CH₃ torsion in methyl vinyl ketone: the A–E splitting

The CH₃ group of methyl vinyl ketone (SMILES C=CC(C)=O), with the dihedral O–C–C–C near 180°, turns about its C–C bond. In cm⁻¹, on 2π-periodic functions,

H = −5.38 d²/dφ² + V, V = 407(1 − cos 3φ)/2 − (1 − cos 6φ)/2.

V was fitted to MP2/def2-TZVP energies along a relaxed scan, and F = 5.38 comes from the reduced moment of inertia; the rounded numbers define H.

H mixes the waves exp(imφ) only within a class of m modulo 3. Let E_A and E_E be the lowest levels for m ≡ 0 and m ≡ 1, and bound δ = E_E − E_A. All claims are about this model, not about experiment.

Bounds, including derived ones, are rounded outwards (lower ones down, upper ones up). Widths, ratios and the difference of two Ritz values come from the printed numbers.

With c = cos 3φ, V = 202.5 − 203.5c + c² ≥ 0. The positive function exp(bc) has local energy Hψ/ψ = V + 48.42(bc − b²(1 − c²)). At b = 1.3 that is 120.6702 − 140.554c + 82.8298c², least at c = 0.848, so by Barta's inequality both levels are at least 61.04.

In plane waves the diagonal is 5.38m² + 203, and m is coupled to m ± 3 by −101.75 and to m ± 6 by 0.25. For E_E keep the 5 waves m = −5, −2, 1, 4, 7, whose diagonal entries are 337.5, 224.52, 208.38, 289.08, 466.62. The lowest eigenvector of this block is about (0.222, 0.589, 0.685, 0.356, 0.091), and gives E_E ≤ 68.06.

Since V ≥ 0 and E_E ≤ 68.1, on the omitted waves H − E_E is at least the diagonal matrix 5.38m² − 68.1, which is 276.22 at m = −8, 469.9 at m = 10, 582.88 at m = −11 and 841.12 at m = 13, and larger beyond. Eliminating them (a Schur complement) therefore takes at most Σₘ H_am H_mb/(5.38m² − 68.1) from the block, as a matrix in a and b. The corners lose 101.75²/276.22 + 0.25²/582.88 = 37.481 at m = −5 and 101.75²/469.9 + 0.25²/841.12 = 22.033 at m = 7; the off-diagonal entries beside them lose −0.0921 and −0.0541, and the diagonal loses 0.000226 at m = −2 and 0.000133 at m = 4. With 65.75 subtracted from its diagonal, the lowered block has the positive pivots 234.3, 114.7, 52.53, 27.08, 0.59. So E_E ≥ 65.75.

Keeping more waves of least |m| in each class gives:

waves | E_A | E_E | δ | width/final δ | time
1 | ≤ 203.0 | ≤ 208.4 | no bound | – | 1 ms
3 | [36, 82] | [−33, 85] | [−115, 49] | 17000 | 10 ms
5 | [66.27, 67.57] | [65.75, 68.06] | [−1.9, 1.8] | 380 | 20 ms
7 | [66.737, 66.759] | [66.739, 66.788] | [−0.020, 0.051] | 7.3 | 30 ms
9 | [66.74190, 66.74207] | [66.75162, 66.75210] | [0.00955, 0.01020] | 0.067 | 50 ms
11 | [66.74192894, 66.74192955] | [66.7517007, 66.7517029] | [0.0097711, 0.0097740] | 0.00030 | 70 ms
13 | [66.741929010, 66.741929012] | [66.751700977, 66.751700983] | [0.009771965, 0.009771973] | 8.2×10⁻⁷ | 100 ms

With 1 wave the omitted floor, 48.42 at |m| = 3, is not above the rounded upper bound 203, so E_A has no Schur bound. Barta's bound misses E_A by 5.7, or 580 times δ, and the Schur bound overtakes it with 5 waves. The two levels' brackets separate with 9 waves. The difference of two Ritz values is no bound: with 7 waves it is 0.029. For methyl vinyl ketone the splitting is 292.95 to 292.96 MHz, 0.00182 of the free rotor's value 5.38 cm⁻¹.

Changing one thing at a time:

change | waves | E_A | δ | lower end/0.009771965
CD₃ (F = 2.77) | 15 | [48.548, 48.549] | [8.897×10⁻⁵, 8.898×10⁻⁵] | 0.00910
CT₃ (F = 1.9) | 19 | [40.438, 40.439] | [2.878×10⁻⁶, 2.879×10⁻⁶] | 0.000295
cos 6φ term dropped | 13 | [67.006, 67.007] | [0.00968194, 0.00968196] | 0.991
coefficient 407 lowered to 350 | 11 | [61.605, 61.606] | [0.02012, 0.02013] | 2.06
coefficient 407 raised to 470 | 13 | [72.008, 72.009] | [0.004610, 0.004611] | 0.472

Without the term in cos 6φ H is Mathieu's operator with q = 407/48.42 ≈ 8.40562. The deep-well formula 290.52·√(2/π)·q^(3/4)·exp(−4√q) gives 0.01052, which is 1.09 times the certified 0.00968194.

Gaps and ratios use the printed bounds unless stated. Intermediate decimals and uncertified values are each rounded from full precision. The final splitting is the row with 13 waves.